Concavity between exact solutions for a linear rotor in an axial field

(a) A linear rotor has H = L² + V with V = −(11/2) cos θ − cos²θ, in units of its rotational constant. E₀ is its lowest energy with L_z = 1. Enclose E₀ using nearby potentials whose lowest states are known in closed form.
(b) As in (a), with V = −11 cos θ − 4 cos²θ.
(c) As in (a), with V = −(33/2) cos θ − 9 cos²θ.

Bounds, including those on roots, are rounded outwards (lower ones down, upper ones up). Gaps and percentages come from the rounded numbers as printed.

(a) Writing ψ = f(θ) sin θ e^(iϕ) turns H into −∇² + V on f, where ∇²f = f″ + 3f′ cot θ, with weight sin³θ, and V gains the constant 2. With c = cos θ ∈ [−1, 1] and the constant 2 included, V = −c² − 11c/2 + 2.

Let λ be the coefficient of c in V, here −11/2. The lowest level E(λ) is a minimum of linear functions, so it is concave. With φ = e^c,
  Hφ = [(λ + 4)c + 1]φ
  H(cφ) = [(λ + 6)c² + 5c − 2]φ
  H(c²φ) = [(λ + 8)c³ + 11c² − 4c − 2]φ
At λ = −2N − 4, H keeps polynomials of degree N in c, times φ. The N + 1 eigenfunctions so found have at most N nodes in 0 < θ < π, so they are the lowest.

N = 0, λ = −4: E = 1.

N = 1, λ = −6: the matrix [[1, −2], [−2, 5]] has the characteristic polynomial E² − 6E + 1, with lowest root 3 − 2√2, between 0.1715 and 0.1716.

N = 2, λ = −8: the matrix [[1, −2, −2], [−4, 5, −4], [0, −2, 11]] has the characteristic polynomial E³ − 17E² + 55E + 57, with lowest root between −0.8191 and −0.819.

The chord from N = 0 to 1 lies under the curve, so E₀ ≥ (1/4)(1) + (3/4)(0.1715) ≥ 0.3786. The chord from N = 2 to 1, continued, lies over it: E₀ ≤ (5/4)(0.1716) − (1/4)(−0.8191) ≤ 0.4193.

A trial state does better. Take f = 1 + 3c/2 + c², so that f′ = (−2c − 3/2) sin θ. Averaging over the normalized measure, ⟨cⁿ⁺²⟩/⟨cⁿ⟩ = (n + 1)/(n + 5) and odd moments vanish, so ⟨c²⟩ = 1/5, ⟨c⁴⟩ = 3/35 and ⟨c⁶⟩ = 1/21. Then
  norm = ⟨c⁴ + 3c³ + 17c²/4 + 3c + 1⟩ = 3/35 + 17/20 + 1 = 271/140
  kinetic = ⟨−4c⁴ − 6c³ + 7c²/4 + 6c + 9/4⟩ = −12/35 + 7/20 + 9/4 = 79/35
  potential = ⟨−c⁶ − 17c⁵/2 − 75c⁴/4 − 163c³/8 − 9c² + c/2 + 2⟩ = −1/21 − 45/28 − 9/5 + 2 = −611/420
and E₀ ≤ (79/35 − 611/420)/(271/140) = 337/813 < 0.4146.

So 0.3786 ≤ E₀ ≤ 0.4146, a gap of 0.52% of the height above the bottom of the well (6.90). Numerically (uncertified) E₀ ≈ 0.39653. On the same scale the lower bound misses it by 0.26%, and the upper bounds 0.4193 and 0.4146 by 0.33% and 0.26%.

(b) With c = cos θ ∈ [−1, 1] and the constant 2 included, V = −4c² − 11c + 2.

Let λ be the coefficient of c in V, here −11. With φ = e^(2c),
  Hφ = [(λ + 8)c − 2]φ
  H(cφ) = [(λ + 12)c² + 2c − 4]φ
  H(c²φ) = [(λ + 16)c³ + 8c² − 8c − 2]φ
At λ = −4N − 8, H keeps polynomials of degree N in c, times φ.

N = 0, λ = −8: E = −2.

N = 1, λ = −12: the matrix [[−2, −4], [−4, 2]] has the characteristic polynomial E² − 20, with lowest root −2√5, between −4.4722 and −4.4721.

N = 2, λ = −16: the matrix [[−2, −4, −2], [−8, 2, −8], [0, −4, 8]] has the characteristic polynomial E³ − 8E² − 68E + 288, with lowest root between −7.1485 and −7.1484.

The chord from N = 0 to 1 lies under the curve, so E₀ ≥ (1/4)(−2) + (3/4)(−4.4722) ≥ −3.8542. The chord from N = 2 to 1, continued, lies over it: E₀ ≤ (5/4)(−4.4721) − (1/4)(−7.1485) ≤ −3.803.

A rough trial state does no better. Take f = 1 + 3c + 3c², so that f′ = (−6c − 3) sin θ. Averaging over the normalized measure, ⟨cⁿ⁺²⟩/⟨cⁿ⟩ = (n + 1)/(n + 5) and odd moments vanish, so ⟨c²⟩ = 1/5, ⟨c⁴⟩ = 3/35 and ⟨c⁶⟩ = 1/21. Then
  norm = ⟨9c⁴ + 18c³ + 15c² + 6c + 1⟩ = 27/35 + 3 + 1 = 167/35
  kinetic = ⟨−36c⁴ − 36c³ + 27c² + 36c + 9⟩ = −108/35 + 27/5 + 9 = 396/35
  potential = ⟨−36c⁶ − 171c⁵ − 240c⁴ − 153c³ − 40c² + c + 2⟩ = −12/7 − 144/7 − 8 + 2 = −198/7
and E₀ ≤ (396/35 − 198/7)/(167/35) = −594/167 < −3.5568.

So −3.8542 ≤ E₀ ≤ −3.8030, a gap of 0.46% of the height above the bottom of the well (11.2). Numerically (uncertified) E₀ ≈ −3.83094. On the same scale the lower bound misses it by 0.21%, and the upper bounds −3.8030 and −3.5568 by 0.25% and 2.4%.

(c) With c = cos θ ∈ [−1, 1] and the constant 2 included, V = −9c² − 33c/2 + 2.

Let λ be the coefficient of c in V, here −33/2. With φ = e^(3c),
  Hφ = [(λ + 12)c − 7]φ
  H(cφ) = [(λ + 18)c² − 3c − 6]φ
  H(c²φ) = [(λ + 24)c³ + 3c² − 12c − 2]φ
At λ = −6N − 12, H keeps polynomials of degree N in c, times φ.

N = 0, λ = −12: E = −7.

N = 1, λ = −18: the matrix [[−7, −6], [−6, −3]] has the characteristic polynomial E² + 10E − 15, with lowest root −5 − 2√10, between −11.3246 and −11.3245.

N = 2, λ = −24: the matrix [[−7, −6, −2], [−12, −3, −12], [0, −6, 3]] has the characteristic polynomial E³ + 7E² − 153E − 207, with lowest root between −15.8361 and −15.836.

The chord from N = 0 to 1 lies under the curve, so E₀ ≥ (1/4)(−7) + (3/4)(−11.3246) ≥ −10.2435. The chord from N = 2 to 1, continued, lies over it: E₀ ≤ (5/4)(−11.3245) − (1/4)(−15.8361) ≤ −10.1966.

A rough trial state does no better. Take f = 1 + 6c + 7c², so that f′ = (−14c − 6) sin θ. Averaging over the normalized measure, ⟨cⁿ⁺²⟩/⟨cⁿ⟩ = (n + 1)/(n + 5) and odd moments vanish, so ⟨c²⟩ = 1/5, ⟨c⁴⟩ = 3/35 and ⟨c⁶⟩ = 1/21. Then
  norm = ⟨49c⁴ + 84c³ + 50c² + 12c + 1⟩ = 21/5 + 10 + 1 = 76/5
  kinetic = ⟨−196c⁴ − 168c³ + 160c² + 168c + 36⟩ = −84/5 + 32 + 36 = 256/5
  potential = ⟨−441c⁶ − 3129c⁵/2 − 1738c⁴ − 765c³ − 107c² + 15c/2 + 2⟩ = −21 − 5214/35 − 107/5 + 2 = −6628/35
and E₀ ≤ (256/5 − 6628/35)/(76/5) = −1209/133 < −9.0902.

So −10.2435 ≤ E₀ ≤ −10.1966, a gap of 0.31% of the height above the bottom of the well (15.3). Numerically (uncertified) E₀ ≈ −10.22280. On the same scale the lower bound misses it by 0.14%, and the upper bounds −10.1966 and −9.0902 by 0.17% and 7.4%.